The one-dimensional soft-Coulomb model of He–H–H

Four electrons on a continuous line repel by w(r) = 1/√(r² + 0.5625), in atomic units. Fixed nuclei of charges 2, 1 and 1 at x = −4, 0 and 4 attract each with v(x) = −2/√((x + 4)² + 0.5625) − 1/√(x² + 0.5625) − 1/√((x − 4)² + 0.5625). E is the lowest triplet. Nuclear repulsion is not included.

Bounds, including those on v and orbital energies, are rounded outwards (lower ones down, upper ones up). Gaps come from the printed numbers.

Cutting the line at ±13 with Neumann conditions can only lower E, and v ≥ −0.358 outside. With one, two, three or four electrons out there, their repulsion dropped and the rest bounded as below, the energy is at least −4.808 − 0.358 = −5.166, −3.696 − 2 × 0.358 = −4.412, −2.285 − 3 × 0.358 = −3.359 or −4 × 0.358 = −1.432. So a lower bound for |x| < 13 holds on the whole line, up to −5.166.

At the nuclei, v(−4) = −8/3 − 1/√16.5625 − 1/√64.5625 = −3.037, v(0) = −2/√16.5625 − 4/3 − 1/√16.5625 = −2.070 and v(4) = −2/√64.5625 − 1/√16.5625 − 4/3 = −1.828. Inside the cuts, orbitals 1 to 6 have energies of at least −2.285, −1.641, −1.381, −1.274, −0.944, −0.737. Dropping w gives E ≥ −2 × 2.285 − 1.641 − 1.381 = −7.592.

A preliminary trial state gives E ≤ −5.51. Bazley's inequality w ≥ P[P(w + c)⁻¹P]⁻¹P − c holds for any projection P and shift c > 0. If P keeps the orbital products with energy under the cutoff −5.51 + 6c, all others stay at or above −5.51, and a finite matrix gives the bound. Projected singly, the pairs in the orbitals (1,1,2,3), even or odd under exchange, would trade means for harmonic means:
pair | number | ⟨w⟩ | 1/⟨1/(w + 0.02)⟩ − 0.02
(1,1) even | 1 | 0.966 | 0.859
(1,2) odd | 1.5 | 0.322 − 0.018 ≈ 0.304 | 0.266
(1,2) even | 0.5 | 0.322 + 0.018 ≈ 0.340 | 0.274
(1,3) odd | 1.5 | 0.217 − 0.017 ≈ 0.200 | 0.152
(1,3) even | 0.5 | 0.217 + 0.017 ≈ 0.234 | 0.154
(2,3) odd | 1 | 0.335 − 0.050 ≈ 0.285 | 0.243
First order is about −7.592 + 0.966 + 1.5 × 0.304 + 0.5 × 0.340 + 1.5 × 0.200 + 0.5 × 0.234 + 0.285 ≈ −5.298. The cutoff −5.39 keeps 149 triplets and gives −5.575. The best trial state's main configurations in the first eight orbitals have these uncertified weights.
orbitals | energy | in that matrix's lowest state | in the best trial state
(1,1,2,3) | −2 × 2.285 − 1.641 − 1.381 = −7.592 | 0.7448 | 0.7359
(1,1,2,4) | −2 × 2.285 − 1.641 − 1.274 = −7.485 | 0.1496 | 0.1484
(1,1,3,4) | −2 × 2.285 − 1.381 − 1.274 = −7.225 | 0.0394 | 0.0393
(1,1,2,5) | −2 × 2.285 − 1.641 − 0.944 = −7.155 | 0.0262 | 0.0255
(1,2,3,5) | −2.285 − 1.641 − 1.381 − 0.944 = −6.251 | 0.0063 | 0.0088
(1,1,2,6) | −2 × 2.285 − 1.641 − 0.737 = −6.948 | 0.0080 | 0.0076
(1,2,3,4) | −2.285 − 1.641 − 1.381 − 1.274 = −6.581 | 0.0067 | 0.0060
all others | – | 0.0190 | 0.0285

Rayleigh–Ritz with walls at ±13 gives upper bounds, and gaps are relative to w's effect, 2.06.
c | cutoff | Neumann states | lower | upper | gap | time
0.02 | −5.39 | 149 | −5.575 | −5.527 | 2.3% | 0.14 s
0.15 | −4.61 | 433 | −5.557 | −5.534 | 1.1% | 0.31 s
0.3 | −3.71 | 1224 | −5.548 | −5.536 | 0.58% | 1.3 s
So −5.548 ≤ E ≤ −5.536. The trial state has ⟨Σw⟩ ≈ 1.94 and largest natural occupations 1.983, 0.999, 0.999, 0.015, with 1.9919, 1.0046 and 1.0035 electrons nearest to x = −4, 0 and 4.

Moving the three nuclei gives:
spacings | nuclear repulsion | that plus E
3, 3 | 3w(3) + 2w(6) = 1.3009 | [−4.532, −4.514]
3.5, 3.5 | 3w(3.5) + 2w(7) = 1.1222 | [−4.554, −4.537]
4, 4 | 3w(4) + 2w(8) = 0.9861 | [−4.562, −4.549]
4.5, 4.5 | 3w(4.5) + 2w(9) = 0.8791 | [−4.574, −4.555]
5.5, 5.5 | 3w(5.5) + 2w(11) = 0.7218 | [−4.585, −4.558]